Sums of squares for a spin-½ chain with XIX, YYZ and ZZ terms

Each site n ∈ ℤ has a spin ½, with Pauli matrices Xₙ, Yₙ, Zₙ, and

H = Σₙ [XₙXₙ₊₂ + 0.5 YₙYₙ₊₁Zₙ₊₂ + 1.5 ZₙZₙ₊₁].

Bound the ground-state energy per site, e, by writing H as a constant plus squares.

Bounds are rounded outwards (lower ones down, upper ones up), but values after ≈ are rounded to the nearest. Gaps come from the printed numbers.

Term by term, e ≥ −3. Anticommuting terms do better, with a term shared among its translates where that helps: (0.25Y₁Y₂Z₃ + X₂X₄ + 1.5Z₂Z₃ + 0.25Y₃Y₄Z₅)² = 3.375, so e ≥ −√3.375 ≥ −1.838.

A square A†A has a nonnegative mean, and a Pauli string's lies in [−1, 1]. Write ≃ for equality once summed over translates.
A = 12 − 11iX₁Y₂ − 9iY₁X₂ − 7iY₂X₃ + 11Z₃Z₄ + 6X₃X₅ has A†A = 552 + 198Z₁Z₂ + 264Z₃Z₄ + 154X₁X₃ + 144X₃X₅ + 154Y₂Y₃Z₄ ≃ 552 + 462Z₁Z₂ + 298X₁X₃ + 154Y₁Y₂Z₃.
The summand of H is then ≃ (1/308) A†A − 138/77 + (5/154) X₁X₃, so e ≥ −138/77 − 5/154 = −281/154 ≈ −1.8247.

A better choice:
B = 9 + 8iX₁Y₂ + 4iY₁X₂ + iX₂Y₃ + 8iY₂X₃ + 6Z₂Z₃ + 3X₁X₃ − Z₁Z₃ + 2X₃X₅ + 6Y₂Y₃Z₄ has B†B = 312 + 52Z₁Z₂ + 124Z₂Z₃ + 96Z₃Z₄ + 182X₁X₃ + 14Y₁Y₃ − 18Z₁Z₃ + 12Z₂Z₄ + 36X₃X₅ + 12X₁X₅ + 82X₁X₂Z₃ − 32Y₁Y₂Z₃ − 26Z₁X₂X₃ + 16Z₁Y₂Y₃ − 72X₂X₃Z₄ + 108Y₂Y₃Z₄ − 4X₂Z₃X₅ + 48Y₁Z₂Y₃Z₄ ≃ 312 + 272Z₁Z₂ + 218X₁X₃ + 14Y₁Y₃ − 6Z₁Z₃ + 12X₁X₅ + 10X₁X₂Z₃ + 76Y₁Y₂Z₃ − 26Z₁X₂X₃ + 16Z₁Y₂Y₃ − 4X₁Z₂X₄ + 48Y₁Z₂Y₃Z₄.
C = 9 − 2iX₁Y₂ − 2iY₁X₂ − 4iX₂Y₃ − 6iY₂X₃ + 4Z₂Z₃ + 4Z₃Z₄ + 2X₁X₃ − 2Y₁Y₃ + 2X₃X₅ + 2Y₃Y₄Z₅ has C†C = 189 + 8Z₁Z₂ + 120Z₂Z₃ + 72Z₃Z₄ + 60X₁X₃ − 20Y₁Y₃ + 8Z₁Z₃ + 32Z₂Z₄ + 36X₃X₅ + 8X₁X₅ + 40Y₁Y₂Z₃ + 8Z₁X₂X₃ + 8Z₁Y₂Y₃ − 32X₂X₃Z₄ + 48Y₂Y₃Z₄ − 16X₃X₄Z₅ + 36Y₃Y₄Z₅ + 8Z₃Y₄Y₅ + 16X₂Z₃X₅ − 8Y₁Y₄Z₅ − 24Y₂Z₃Y₄Z₅ ≃ 189 + 200Z₁Z₂ + 96X₁X₃ − 20Y₁Y₃ + 40Z₁Z₃ + 8X₁X₅ − 48X₁X₂Z₃ + 124Y₁Y₂Z₃ + 8Z₁X₂X₃ + 16Z₁Y₂Y₃ + 16X₁Z₂X₄ − 8Y₁Y₄Z₅ − 24Y₁Z₂Y₃Z₄.
D = 5X₁Y₂ + Y₁X₂ + 8X₂Y₃ + 8Y₂X₃ − 2iZ₂Z₃ − iZ₃Z₄ + 9iX₁X₃ + 7iY₁Y₃ − 2iZ₁Z₃ − 4iX₃X₅ + 3iY₃Y₄Z₅ has D†D = 318 + 18Z₁Z₂ + 128Z₂Z₃ + 108X₁X₃ + 52Y₁Y₃ − 126Z₁Z₃ + 4Z₂Z₄ + 4Z₁Z₄ − 72X₁X₅ + 168X₁X₂Z₃ − 136Y₁Y₂Z₃ + 50Z₁X₂X₃ − 102Z₁Y₂Y₃ + 16X₂X₃Z₄ − 16Y₂Y₃Z₄ + 6X₃X₄Z₅ − 24Z₃Y₄Y₅ − 64X₂Z₃X₅ + 42Y₁Y₄Z₅ − 48Y₂Z₃Y₄Z₅ ≃ 318 + 146Z₁Z₂ + 108X₁X₃ + 52Y₁Y₃ − 122Z₁Z₃ + 4Z₁Z₄ − 72X₁X₅ + 190X₁X₂Z₃ − 152Y₁Y₂Z₃ + 50Z₁X₂X₃ − 126Z₁Y₂Y₃ − 64X₁Z₂X₄ + 42Y₁Y₄Z₅ − 48Y₁Z₂Y₃Z₄.
The summand of H is then ≃ 0.00252 B†B + 0.00351 C†C + 0.00077 D†D − 1.69449 + 0.00014 Z₁Z₂ + 0.03052 X₁X₃ − 0.00512 Y₁Y₃ − 0.03134 Z₁Z₃ − 0.00308 Z₁Z₄ − 0.00288 X₁X₅ − 0.00302 X₁X₂Z₃ − 0.00972 Y₁Y₂Z₃ − 0.00106 Z₁X₂X₃ + 0.00054 Z₁Y₂Y₃ + 0.0032 X₁Z₂X₄ − 0.00426 Y₁Y₄Z₅ + 0.00024 Y₁Z₂Y₃Z₄, so e ≥ −1.78961, after subtracting the sizes of the leftover strings.

Matrix-product states of bond dimension χ give e ≤ −1.634 (χ = 2), −1.6433 (χ = 4) and −1.6436 (χ = 8 to 32). From its unrounded means, the best has ⟨B†B⟩ = 10.5, ⟨C†C⟩ = 9.1 and ⟨D†D⟩ = 28. With their weights these contribute 0.026 + 0.032 + 0.022 = 0.080 to its excess of about 0.146 over −1.78961, and the leftover strings the rest. The best product state found has −1.5000, which puts the correlation energy at about 0.1436. Gaps to −1.6436 below are fractions of that.

A semidefinite program finds the best squares built from all strings, of limited length, in a window of sites, with leftover terms of H bounded by their size:

most factors | most sites spanned | window | strings | e ≥ | gap | time
1 | 1 | 4 | 13 | −3 | 945% | 0.02 s
1 | 1 | 12 | 37 | −3 | 945% | 0.02 s
2 | 2 | 4 | 40 | −1.804 | 112% | 0.02 s
2 | 2 | 10 | 112 | −1.723 | 55% | 0.07 s
2 | 3 | 6 | 100 | −1.696 | 36% | 0.05 s
3 | 3 | 4 | 112 | −1.803 | 111% | 0.05 s
3 | 3 | 6 | 208 | −1.669 | 18% | 0.2 s
2 | 3 | 10 | 184 | −1.680 | 25% | 0.2 s
3 | 3 | 8 | 304 | −1.656 | 8.6% | 0.8 s
3 | 3 | 12 | 496 | −1.6495 | 4.1% | 5 s
3 | 4 | 6 | 397 | −1.667 | 16% | 0.7 s
4 | 4 | 6 | 640 | −1.667 | 16% | 2 s

So −1.6495 ≤ e ≤ −1.6436. The lower bound comes from the row (3, 3, 12), by a separate certificate that is not printed.

uncertified mean | best row's optimum | trial state
XₙXₙ₊₂ | −0.237 | −0.209
YₙYₙ₊₁Zₙ₊₂ | −0.196 | −0.206
ZₙZₙ₊₁ | −0.877 | −0.888
YₙYₙ₊₂ | 0.156 | 0.132
ZₙZₙ₊₂ | 0.858 | 0.863
ZₙZₙ₊₃ | −0.822 | −0.835
XₙXₙ₊₄ | 0.095 | 0.065
XₙXₙ₊₁Zₙ₊₂ | −0.197 | −0.212
ZₙXₙ₊₁Xₙ₊₂ | 0.193 | 0.211